The saturation field of the ionic Hubbard model on a two-dimensional net with triangles, pentagons and four sites per cell

Spin-½ electrons move on an infinite two-dimensional lattice with sites A, B, C and D in each cell. Each cell's bonds, with the far end's cell offset in brackets, are of four types:
  α: A–B, A–C, B–D, C–D
  β: A–D
  γ: C–B(1,0), C–B(1,1)
  δ: D–A(0,1)
Each site has four bonds.

  H = −Σ_bonds t T_ij + Σ_sites [U d_i + ε n_i],

with T_ij = Σ_σ (c†_iσ c_jσ + h.c.), n_i = n_i↑ + n_i↓ and d_i = n_i↑ n_i↓. Here t = 1 and U = 8; ε = −3 on A and D; ε = 3 on B and C. There is n = 1 electron per site. A field adds −ω times the total Sᶻ. What is the least ω = ω_c at which the state with all spins up is a ground state?

Bounds are rounded outwards (lower ones down, upper ones up), and Lanczos's values of Δ up; a tiny safety margin can shift even round values. Percentages come from the printed bounds.

A lower bound on ω_c. The polarized state cannot hop, and is an eigenstate of H with energy 0 per site. If one flipped spin changes H by Δ, a dilute gas of them wins for ω < −Δ. Apply −S⁻_A + 2 S⁻_B + 2 S⁻_C − S⁻_D, summed over the cells R with phase exp(ik·R) at k = (π, 0). Lanczos's recursion from this state has the diagonal elements 0, 8, 815/102, ≈8.0896, ≈7.5972 and squared couplings 13.6, 38.4, ≈41.460, ≈25.209. Numbers marked ≈ are rounded from exact fractions, which the later steps use. Two vectors give Δ = 4 − √(16 + 13.6) ≤ −1.4405, and further ones −2.1413, −2.6861 and −2.9284.
A larger basis has every configuration, up to translation, that H reaches in a few steps from a flip within one site. With 106 of them, the lowest Δ is about −2.766 at k = (0, 0), −2.720 at (0, π/2), −2.588 at (0, π), −2.662 at (2π/3, −2π/3), −2.792 at (2π/3, 2π/3), −3.082 at (π, 0) and −2.884 at (π, π/2). At k = (π, 0) the proved bounds are:
steps | configurations | ω_c is at least
1 | 20 | 2.1226
2 | 54 | 2.8434
3 | 106 | 3.0818
4 | 172 | 3.1464
6 | 360 | 3.1911
9 | 766 | 3.2014
The flip can also fall apart. A hole at k = (π, 0) changes H by at most −5.3851, and a distant down electron at k = (0, 0) by at most 2.3945, so ω_c ≥ 2.9906, which is no better.

An upper bound. Spread the terms of one cell of H − ωSᶻ − μ Σ n_i over equivalent places in a cluster operator h, or in several (I, II, …). The whole is then a positive sum of symmetric copies of these, so if all spins up is lowest in each, it is an exact ground state. The table has the least ω for which this was proved, with each type of term's total shared equally and with the shares optimized. In equal sharing, each of several clusters counts once for every symmetric copy that it has per cell. The equivalent sites are A ~ D and B ~ C. Sites are named by position, so B10 is site B of cell (1,0).
row | sites | bonds | equal weights | optimized | excess over 3.2014 | seconds
(a) | A00 D00; A00 B00; D00 A01; C00 B10 | 1β; 1α; 1δ; 1γ | 6.001 | 5.417 | 69% | 0.1
(b) | A00 B00 D00; A00 D00 A01; A00 C00 B10 | 2α 1β; 1β 1δ; 1α 1γ | 5.888 | 4.552 | 42% | 0.3
(c) | A00 B00 D00 A01; A00 C00 D00 B10 | 2α 1β 1δ; 2α 1β 1γ | 5.315 | 4.368 | 36% | 0.2
(d) | A00 C00 D00 A01 B11 | 2α 1β 1γ 1δ | 5.500 | 4.214 | 32% | 0.2
(e) | A00 B00 C00 D00 A01 B11 | 4α 1β 1γ 1δ | 5.288 | 4.138 | 29% | 1
(f) | A00 C00 D00 A01 C01 D01 B11 | 4α 2β 2γ 1δ | 4.150 | 3.874 | 21% | 2
(g) | A00 B00 C00 D00 A01 B10 B11 | 4α 1β 2γ 1δ | 5.541 | 3.929 | 23% | 2

Row (a), with sites numbered from 1 as listed, has bonds β 12 in I, α 12 in II, δ 12 in III and γ 12 in IV. At ω = 5.42 and μ = 4.499, take
  h on I = −T_12 + 5.755(d_1 + d_2)/2 − 4.78(n_1 + n_2)/2 − 2.052(Sᶻ_1 + Sᶻ_2)/2.
  h on II = −4 T_12 + 4.49 d_1 + 4.488 d_2 − 5.439 n_1 − 1.048 n_2 − 6.736 Sᶻ_1 − 6.737 Sᶻ_2.
  h on III = −T_12 + 5.755(d_1 + d_2)/2 − 4.779(n_1 + n_2)/2 − 2.052(Sᶻ_1 + Sᶻ_2)/2.
  h on IV = −2 T_12 + 11.512(d_1 + d_2)/2 − 1.95(n_1 + n_2)/2 − 4.103(Sᶻ_1 + Sᶻ_2)/2.
All spins up has −5.806, −13.2235, −5.805 and −4.0015. With Sᶻ lower by ½, 1, 3/2, … the lowest levels exceed that by about 0.0005, 0.001, 1.03, 2.05 on I; 0.05, 0.003, 6.79, 13.47 on II; 0.001, 0.001, 1.03, 2.05 on III; 0.0008, 0.002, 2.05, 4.10 on IV. So ω_c ≤ 5.42. The table's 5.417 has a separate certificate, not shown, with less rounded coefficients.

Row (d) has bonds α 12 23, β 13, γ 25, δ 34. At ω = 4.22 and μ = 4.347, take
  h = −1.539 T_12 − 2.461 T_23 − T_13 − 2 T_25 − T_34 + 3.965 d_1 + 10.1 d_3 + 1.935 d_4 + 12.301 d_2 + 3.699 d_5 − 3.752 n_1 − 9.209 n_3 − 1.733 n_4 − 1.559 n_2 − 1.135 n_5 − 2.66 Sᶻ_1 − 4.983 Sᶻ_3 − 0.797 Sᶻ_4 − 6.431 Sᶻ_2 − 2.009 Sᶻ_5.
All spins up has −25.828. The levels exceed that by about 0.002, 0.005, 0.48, 0.70, 1.91, 2.98, 5.63, 6.84, 13.27, 16.88. So ω_c ≤ 4.22. The table's 4.214 has a separate certificate.

Row (e) has bonds α 12 13 24 34, β 14, γ 36, δ 45. At ω = 4.14 and μ = 4.028, take
  h = −0.353 T_12 − 1.031 T_13 − 0.795 T_24 − 1.821 T_34 − T_14 − 2 T_36 − T_45 + 3.746 d_1 + 10.736 d_4 + 1.518 d_5 + 1.71 d_2 + 10.305 d_3 + 3.985 d_6 − 3.227 n_1 − 9.564 n_4 − 1.265 n_5 + 0.124 n_2 − 1.22 n_3 − 0.96 n_6 − 2.288 Sᶻ_1 − 5.112 Sᶻ_4 − 0.88 Sᶻ_5 − 1.181 Sᶻ_2 − 5.058 Sᶻ_3 − 2.041 Sᶻ_6.
All spins up has −24.392. The levels exceed that by about 0.13, 0.001, 0.34, 0.77, 1.09, 1.69, 3.27, 3.97, 6.89, 8.33, 13.45, 16.56. So ω_c ≤ 4.14. The table's 4.138 has a separate certificate.

Row (f) is best, and equal weights reach only 4.15. Result: 3.2014 ≤ ω_c ≤ 3.874. So no larger complex can lie more than 0.6726 per flip below the best of the trial states. The upper bound comes from row (f), by a separate certificate that is not shown.